Three proposed lower bounds for masses 3/2, 1 and 4 and charges −1, −1/2 and 5

In the 3D continuum (ħ = 1), three particles with masses 3/2, 1 and 4 and charges −1, −1/2 and 5 have
H = p₁²/3 + p₂²/2 + p₃²/8 + 1/(2r₁₂) − 5/r₁₃ − 5/(2r₂₃).
E is the bottom of the spectrum at zero total momentum.
Test these claims.
(a) Particle 1 has at least −150/11, and screens particle 2's attraction from 5/2 to 2, so E ≥ −150/11 − 0.8·2²/2.
(b) With reduced masses the bare state is exp(−60r₁₃/11 − 2r₂₃), where ⟨r₁₂⟩ ≤ 0.8107. Bazley's projection gives E ≥ −355/22 + min((1/2)/0.8107, 15/8).
(c) p₃² = (p₁ + p₂)² ≤ 2p₁² + 2p₂² decouples the particles, with masses 6/7 and 2/3. Dropping the repulsion, E ≥ −(6/7)·5²/2 − (2/3)·(5/2)²/2.

Final and intermediate bounds are rounded outwards (lower ones down, upper ones up) unless marked otherwise, with their coefficients rounded in the safe direction and the masses around a fixed centre up. The gap comes from the printed bounds.

1. A trial state. Any state's mean energy bounds E from above. Put r₁₂ = x + y, r₁₃ = x + z, r₂₃ = y + z, with volume r₁₂r₁₃r₂₃ dx dy dz. For the weight exp(−αx − βy − γz), let Π = αβγ. In units of 1/Π³, the overlap (the integral of 1) is 2(α + β + γ)(αβ + αγ + βγ) − 4Π, and the integral of 1/r₁₂ is 2α²β² + (α + β + γ)Π. By parts, ψ = e^(−F) has ⟨p²⟩ = ⟨∇²F⟩/2. Take ψ = exp(−r₁₂/2 − 7r₁₃ − 2r₂₃).
ψ² has (α, β, γ) = (15, 5, 18), Π = 1350 and overlap 2·38·435 − 4·1350 = 27660. 1/r₁₂ gives 2·75² + 51300 = 62550, 1/r₁₃ gives 2·270² + 51300 = 197100 and 1/r₂₃ gives 2·90² + 51300 = 67500.
Then p₁² gives (1/2)·62550 + 7·197100 = 1410975, p₂² gives (1/2)·62550 + 2·67500 = 166275 and p₃² gives 7·197100 + 2·67500 = 1514700. The kinetic energy is (1/3)·1410975 + (1/2)·166275 + (1/8)·1514700 = 742800 and the net attraction is −(1/2)·62550 + 5·197100 + (5/2)·67500 = 1122975.
Multiplying the exponents by λ gives ⟨H⟩ ≤ 26.8547λ² − 40.5992λ. At λ ≈ 0.7559, E ≤ −40.5992²/(4·26.8547) ≤ −15.344.

2. A bound that holds. Since p₃² = (p₁ + p₂)² = p₁²/2 − p₂² + 2((1/2)p₁ + p₂)², the kinetic energy is at least that of masses 1.27 and 4/3 around a fixed centre. Without 1/(2r₁₂) the ground state is exp(−6.35r₁₃ − 10r₂₃/3), at −127/8 − 25/6 = −481/24, and the next level is 25/8 higher. The bare ground state has ⟨r₁₂⟩ = 3/12.7 + 3/(20/3) − (3·6.35² + 7·6.35·(10/3) + 3·(10/3)²)/(2·(581/60)³) ≤ 0.5197, so by Cauchy–Schwarz 1/(2r₁₂) is at least (1/2)/0.5197 times its projector. That lifts this one state and leaves the next level where it is.
E ≥ −481/24 + min((1/2)/0.5197, 25/8) ≥ −19.080.

3. The claims.
(a) comes to −15.237 (rounded down), and is false: the trial state lies at least 0.107 below it. By Newton's theorem 1/(2r₂₃) is the most that a spherical cloud can repel, so this is an upper bound.
(b) comes to about −15.520, which the bounds here don't decide. The argument fails. That state isn't an eigenfunction without repulsion. The term (1/4)p₁·p₂ takes both signs, and a correlated state can make it negative.
(c) comes to −12.798 (rounded down), and is false: the trial state lies at least 2.546 below it. That raises the kinetic energy, where a lower bound has to lower it.

Result: −19.080 ≤ E ≤ −15.344. The gap is 24.3% of the trial state's total binding, 15.344.